One electron on the bare nuclei of aniline

The 14 nuclei of C₆H₇N are fixed by this idealized Z-matrix, in bohr and degrees:
N1
C2 N1 2.65
C3 C2 2.64 N1 120.3
C4 C3 2.64 C2 120.7 N1 174
C5 C4 2.63 C3 120 C2 −2
C6 C5 2.63 C4 119.7 C3 −1
C7 C6 2.64 C5 120 C4 1
H8 N1 1.92 C2 113.6 C3 160
H9 N1 1.92 C2 113.6 C3 30
H10 C3 2.05 C2 120.2 N1 −6
H11 C4 2.05 C3 119.9 C2 179
H12 C5 2.05 C4 120.1 C3 180
H13 C6 2.05 C5 120.1 C4 −178
H14 C7 2.05 C2 120.2 N1 6
One nonrelativistic electron in ℝ³ has H = −½Δ − Σ Zᵢ/rᵢ in atomic units. We enclose the deepest levels of this ion, C₆H₇N⁴⁹⁺.

Bounds are rounded outwards (lower ones down, upper ones up). Percentages come from the printed numbers.

Near a nucleus Z, the other 13 attract by Φ + U₁ + U₂ + …, where the multipole Uₗ has the angular mean square (Mₗrˡ)²/(2l+1), so M₁ is the field. Its 1s level should be near e = −Z²/2 − Φ. Distances are shown rounded, but all sums use them unrounded.
N1: Φ = 6/2.65 + 6/4.59 + 6/7.01 + 6/7.94 + 6/6.999 + 6/4.58 + 2×1/1.92 + 1/5.04 + 1/8.65 + 1/9.99 + 1/8.64 + 1/5.03 ≈ 9.121, so e ≈ −33.621. The fields, 0.85 from C2, 0.29 from C7, 0.29 from C3, 0.27 from H8 and 9 more, combine to M₁ = 1.55; M₂ = 0.419 and M₃ = 0.222.
C2: Φ = 7/2.65 + 6/2.64 + 6/4.59 + 6/5.30 + 6/4.58 + 6/2.63 + 2×1/3.84 + 1/4.08 + 2×1/6.44 + 1/7.35 + 1/4.07 ≈ 12.398, so e ≈ −30.398. The fields, 1.0 from N1, 0.87 from C7, 0.86 from C3, 0.29 from C6 and 9 more, combine to M₁ = 0.562; M₂ = 0.644 and M₃ = 0.306.
C3: Φ = 7/4.59 + 2×6/2.64 + 6/4.56 + 6/5.25 + 6/4.53 + 1/6.20 + 1/4.89 + 1/2.05 + 1/4.07 + 1/6.42 + 1/7.30 + 1/6.40 ≈ 11.399, so e ≈ −29.399. The fields, 0.86 from C2, 0.86 from C4, 0.33 from N1, 0.29 from C7 and 9 more, combine to M₁ = 1.42; M₂ = 0.552 and M₃ = 0.242.
C4: Φ = 7/7.01 + 6/4.59 + 6/2.64 + 6/2.63 + 6/4.55 + 6/5.25 + 1/8.42 + 1/7.50 + 1/4.05 + 1/2.05 + 1/4.07 + 1/6.41 + 1/7.30 ≈ 10.848, so e ≈ −28.848. The fields, 0.87 from C5, 0.86 from C3, 0.29 from C6, 0.28 from C2 and 9 more, combine to M₁ = 1.52; M₂ = 0.513 and M₃ = 0.246.
C5: Φ = 7/7.94 + 6/5.30 + 2×6/4.56 + 2×6/2.63 + 2×1/8.93 + 2×1/6.41 + 2×1/4.07 + 1/2.05 ≈ 10.720, so e ≈ −28.720. The fields, 0.87 from C4, 0.87 from C6, 0.29 from C3, 0.29 from C7 and 9 more, combine to M₁ = 1.53; M₂ = 0.508 and M₃ = 0.245.
C6: Φ = 7/6.999 + 6/4.58 + 6/5.25 + 6/4.55 + 6/2.63 + 6/2.64 + 1/7.50 + 1/8.41 + 1/7.30 + 1/6.41 + 1/4.07 + 1/2.05 + 1/4.05 ≈ 10.850, so e ≈ −28.850. The fields, 0.87 from C5, 0.86 from C7, 0.29 from C4, 0.29 from C2 and 9 more, combine to M₁ = 1.52; M₂ = 0.513 and M₃ = 0.246.
C7: Φ = 7/4.58 + 6/2.63 + 6/4.53 + 6/5.25 + 6/4.56 + 6/2.64 + 1/4.89 + 1/6.19 + 1/6.40 + 1/7.30 + 1/6.42 + 1/4.07 + 1/2.05 ≈ 11.408, so e ≈ −29.408. The fields, 0.87 from C2, 0.86 from C6, 0.33 from N1, 0.29 from C3 and 9 more, combine to M₁ = 1.42; M₂ = 0.554 and M₃ = 0.243.

Cutting space into disjoint balls and their exterior, with Neumann conditions, lowers every level. For a nucleus alone in a ball of radius d, the slopes of hydrogen's regular s and p solutions at Zd give floors, in units of Z²: N (d = 0.8) has its first two levels above −0.503×49 and −0.181×49; C (d = 0.9) has its first two levels above −0.504×36 and −0.183×36; H (d = 0.6) has no level under −2.557. In C2's ball the others attract by at most Σ Z/(distance − 0.9) ≈ 7/1.75 + 6/1.74 + 6/3.69 + 6/4.40 + 6/3.68 + 6/1.73 + 2×1/2.94 + 1/3.18 + 2×1/5.54 + 1/6.45 + 1/3.17, which rounds up to 17.4. The exterior's potential is harmonic, so it is lowest on some ball's surface. For each ball, here are that attraction, the floors under its first two levels, and the floor under the potential on its surface.
ball | others | first | second | surface
N1 | 11.9 | −36.6 | −20.8 | −20.7
C2 | 17.4 | −35.6 | −24.0 | −24.1
C3, C7 | 15.7 | −33.9 | −22.3 | −22.4
C4, C6 | 14.9 | −33.1 | −21.5 | −21.6
C5 | 14.7 | −32.9 | −21.3 | −21.4
H9 (the worst H) | 13.2 | −15.8 | – | −14.9
So at most 7 levels lie under ρ = −24.1, set by C2's surface, and the ground energy is at least −36.6, against −1250 for the united atom.

With that count, Temple's lower bound lies about σ²/(−24.1 − e) under the energy of a trial function with variance σ². A plain 1s has σ² ≈ M₁²/Z² + 9M₂²/2Z⁴ + 45M₃²/Z⁶. The factor 1 + Σ Uₗ(1/(lZ²) + r/((l+1)Z)), over l ≤ L, cancels those multipoles and gains about 9M₁²/4Z⁴ + 15M₂²/2Z⁶ + 525M₃²/8Z⁸.
N1: σ² ≈ 1.55²/49 + 0.419²/534 + 0.222²/2614 ≈ 0.049, and with every remainder bounded it is at most 0.050, costing 0.050/9.52 = 0.0053. Polarizing gains 0.0023 + 1.1×10⁻⁵ + 5.6×10⁻⁷, and leaves σ² ≤ 0.00054, 7.2×10⁻⁵, 4.7×10⁻⁵ for L = 1, 2, 3.
C2: σ² ≈ 0.562²/36 + 0.644²/288 + 0.306²/1037 ≈ 0.010, and with every remainder bounded it is at most 0.011, costing 0.011/6.30 = 0.0017. Polarizing gains 0.00055 + 6.7×10⁻⁵ + 3.7×10⁻⁶, and leaves σ² ≤ 0.0017, 0.00012, 1.3×10⁻⁵ for L = 1, 2, 3.
C3: σ² ≈ 1.42²/36 + 0.552²/288 + 0.242²/1037 ≈ 0.057, and with every remainder bounded it is at most 0.058, costing 0.058/5.30 = 0.011. Polarizing gains 0.0035 + 4.9×10⁻⁵ + 2.3×10⁻⁶, and leaves σ² ≤ 0.0014, 0.00020, 0.00012 for L = 1, 2, 3.
C4: σ² ≈ 1.52²/36 + 0.513²/288 + 0.246²/1037 ≈ 0.065, and with every remainder bounded it is at most 0.066, costing 0.066/4.75 = 0.014. Polarizing gains 0.0040 + 4.2×10⁻⁵ + 2.4×10⁻⁶, and leaves σ² ≤ 0.0013, 0.00022, 0.00015 for L = 1, 2, 3.
C5: σ² ≈ 1.53²/36 + 0.508²/288 + 0.245²/1037 ≈ 0.066, and with every remainder bounded it is at most 0.067, costing 0.067/4.62 = 0.015. Polarizing gains 0.0041 + 4.1×10⁻⁵ + 2.3×10⁻⁶, and leaves σ² ≤ 0.0013, 0.00023, 0.00015 for L = 1, 2, 3.
C6: σ² ≈ 1.52²/36 + 0.513²/288 + 0.246²/1037 ≈ 0.065, and with every remainder bounded it is at most 0.066, costing 0.066/4.75 = 0.014. Polarizing gains 0.0040 + 4.2×10⁻⁵ + 2.4×10⁻⁶, and leaves σ² ≤ 0.0013, 0.00022, 0.00015 for L = 1, 2, 3.
C7: σ² ≈ 1.42²/36 + 0.554²/288 + 0.243²/1037 ≈ 0.057, and with every remainder bounded it is at most 0.058, costing 0.058/5.31 = 0.011. Polarizing gains 0.0035 + 4.9×10⁻⁵ + 2.3×10⁻⁶, and leaves σ² ≤ 0.0014, 0.00020, 0.00012 for L = 1, 2, 3.

Lehmann's method treats the 7 functions together: if (H−λ)(H−ρ) is negative on the span of m of them, m levels lie between λ and ρ. Terms between sites are bounded by Cauchy–Schwarz. This and Ritz's upper bounds take 1.1 s of interval arithmetic. The table has each level's enclosure without polarization, its widths before rounding as L grows, and the best enclosure.
level | near | L=0 | widths at L=1, 2, 3 | best | width/Φ
1 | N1 | [−33.6267, −33.6214] | 6×10⁻⁵, 7×10⁻⁶, 4×10⁻⁶ | [−33.623755, −33.623749] | 7×10⁻⁵%
2 | C2 | [−30.3997, −30.3980] | 0.0003, 2×10⁻⁵, 3×10⁻⁶ | [−30.398653, −30.398649] | 3×10⁻⁵%
3 | C7 | [−29.419, −29.407] | 0.0003, 4×10⁻⁵, 2×10⁻⁵ | [−29.41150, −29.41147] | 0.0003%
4 | C3 | [−29.411, −29.399] | 0.0003, 4×10⁻⁵, 2×10⁻⁵ | [−29.40274, −29.40270] | 0.0004%
5 | C6 | [−28.864, −28.849] | 0.0003, 5×10⁻⁵, 4×10⁻⁵ | [−28.85381, −28.85376] | 0.0005%
6 | C4 | [−28.862, −28.847] | 0.0003, 5×10⁻⁵, 4×10⁻⁵ | [−28.85184, −28.85180] | 0.0004%
7 | C5 | [−28.735, −28.720] | 0.0003, 6×10⁻⁵, 4×10⁻⁵ | [−28.72450, −28.72444] | 0.0006%

Only the rounding of the Z-matrix makes Φ differ within {C3, C7} and {C4, C6}, which symmetry would make equivalent. The C levels spread over at least 1.67, from C2 up to C5. To more digits C5's e is in [−28.7203481, −28.7203480], so level 7 lies between 0.00409 and 0.00416 below it. The balls' −36.6 was 8.9% too low.